A Peierls distortion of the Kondo lattice model on the trimerized chain at n = 1/3

Spin-½ electrons move on an infinite one-dimensional lattice with sites A, B, C, D, E and F in each cell. Each site i also has a localized spin ½, labelled i′. Each cell's bonds, with the far end's cell offset in brackets, are of two types:
  α (in trimers): A–B, B–C, D–E, E–F, with t = 1
  β (between trimers): C–D, F–A(1), with t = 0.5
Each site has two bonds.

  H = −Σ_bonds t T_ij + Σ_sites J_K S_i·S_i′,

with T_ij = Σ_σ (c†_iσ c_jσ + h.c.), n_i = n_i↑ + n_i↓ and S_i the spin at i. Here J_K = −4. There are n = 1/3 electrons per site, or 2 per cell, and e is the ground-state energy per site. A static distortion multiplies t by 1 + u on A–B and B–C, and by 1 − u on D–E and E–F, at an elastic cost Ku² per site, with |u| ≤ 1. For which K does the minimum of Φ = e(u) + Ku² provably lie at u ≠ 0, and where?

Bounds on e, Φ and |u| are rounded outwards (lower ones down, upper ones up), and the limits on K down; a tiny safety margin can shift even round values. Gaps come from the printed numbers.

Lower bounds come from Anderson's argument. In a symmetry-averaged state equivalent terms have equal means, so one cell of H − μ Σ n_i has the same mean as any cluster operator h with the same total coefficient for each type of term. That mean is at least the lowest level of h over all particle numbers, or the sum of these if several clusters share h. The equivalent sites are A ~ C ~ D ~ F and B ~ E. At u ≠ 0 only the symmetries that keep the distortion count, so some types split. The coefficients are optimized on the sites B0 C0 D0 (I) and D0 E0 F0 (II), and then on A0 B0 C0 D0 E0, there with T_ij and S_i·S_j allowed on further pairs, in 2 s a point. Sites are named by position, so B1 is site B of cell 1. Upper bounds are from matrix-product states of bond dimension up to 56. The gap between the two is given relative to the energy 0.4907 that the undistorted trial state gains over uncorrelated sites, filled at random so as to minimize just the on-site terms. At u = 0 these have energy −0.3333.

At u = 0, with sites numbered from 1 as listed, the coefficients on three sites, at μ = −2.24, round to
  h on I = −1.76 T_12 − T_23 − 5.03 S_2·S_2′ − 5.53 S_3·S_3′ − 5.39 S_1·S_1′ + 4.16 n_2 + 2.2 n_3 + 2.65 n_1.
  h on II = −2.24(T_12 + T_23)/2 − 5.44(S_1·S_1′ + S_3·S_3′)/2 − 2.61 S_2·S_2′ + 2.6(n_1 + n_3)/2 + 1.83 n_2.
With 0, 1, 2, … electrons the lowest levels are about 0.00, −0.183, 0.52, 2.41, 5.94, 11.20, 18.02 on I; 0.00, −0.710, −0.705, 0.18, 2.04, 5.03, 8.86 on II. The proved minima give e ≥ [−0.1828 − 0.7096 − 2.24 × 2]/6 = −0.8954.

At u = 0.5, the coefficients on three sites, at μ = −1.99, round to
  h on I = −3 T_12 − T_23 − 8 S_2·S_2′ − 4 S_1·S_1′ − 8 S_3·S_3′ + 3.98 n_2 + 1.99 n_1 + 2.96 n_3.
  h on II = −(T_12 + T_23)/2 − 4 S_2·S_2′ + 1.02(n_1 + n_3)/2 + 1.99 n_2.
The levels are about 0.00, −1.718, −1.714, −0.58, 3.99, 9.79, 17.86 on I; 0.000, 0.003, 0.24, 0.75, 1.26, 2.84, 6.02 on II. The proved minima give e ≥ [−1.7176 − 0.0001 − 1.99 × 2]/6 ≥ −0.9497. A separate certificate, not shown, has less rounded coefficients, and its own minima over all particle numbers give −0.9494.

The table's other lower bounds, including all those on 5 sites, come from separate certificates that are not shown. Unless stated otherwise, what follows uses the better lower bound in each row.
u | lower bound, 3 sites | lower bound, 5 sites | upper bound | gap
0 | −0.8954 | −0.8336 | −0.8240 | 2.0%
0.1 | −0.8967 | −0.8382 | – | –
0.2 | −0.9005 | −0.8392 | −0.8263 | 2.6%
0.3 | −0.9085 | −0.8465 | −0.8308 | 3.2%
0.4 | −0.9235 | −0.8653 | −0.8525 | 2.6%
0.5 | −0.9494 | −0.8938 | −0.8866 | 1.5%
0.6 | −0.9844 | −0.9282 | −0.9241 | 0.84%
0.8 | −1.0650 | −1.0056 | −1.0037 | 0.39%
1 | −1.1509 | −1.0881 | – | –

The lattice distorts if some trial state has Φ below the lower bound at u = 0:
  u = 0.2: −0.8263 is too high
  u = 0.3: −0.8308 is too high
  u = 0.4: (−0.8336 + 0.8525)/0.4² proves it for K < 0.118
  u = 0.5: (−0.8336 + 0.8866)/0.5² proves it for K < 0.212
  u = 0.6: (−0.8336 + 0.9241)/0.6² proves it for K < 0.251
  u = 0.8: (−0.8336 + 1.0037)/0.8² proves it for K < 0.265
So u ≠ 0 for every K < 0.265. The bound from three sites would reach K < 0.169. If the trial energy at u = 0 were exact, the limit would be 0.280.

A symmetry reverses u, and e is concave in u since H is linear in it. So between grid points e lies above the chords of the lower bounds. At K = 0.21 the best trial state has Φ ≤ −1.0037 + 0.21 × 0.8² ≤ −0.8693.
range of u | slope of the chord | Φ is at least | verdict
0 to 0.1 | −0.046 | −0.8361 | excluded
0.1 to 0.2 | −0.01 | −0.8361 | excluded
0.2 to 0.3 | −0.073 | −0.8308 | excluded
0.3 to 0.4 | −0.188 | −0.8317 | excluded
0.4 to 0.5 | −0.285 | −0.8413 | excluded
0.5 to 0.6 | −0.344 | −0.8526 | excluded
0.6 to 0.8 | −0.387 | −0.8712 | possible
0.8 to 1 | −0.4125 | −0.8782 | possible
Solving for the crossings, and rounding outwards, leaves 0.76 ≤ |u| ≤ 1.

At K = 0.15, u = 0.8 gives Φ ≤ −0.9077, which leaves 0.78 ≤ |u| ≤ 1. At K = 0.4, u = 0 gives Φ ≤ −0.8240, which leaves |u| ≤ 0.2. At K = 1, u = 0 gives Φ ≤ −0.8240, which leaves |u| ≤ 0.12.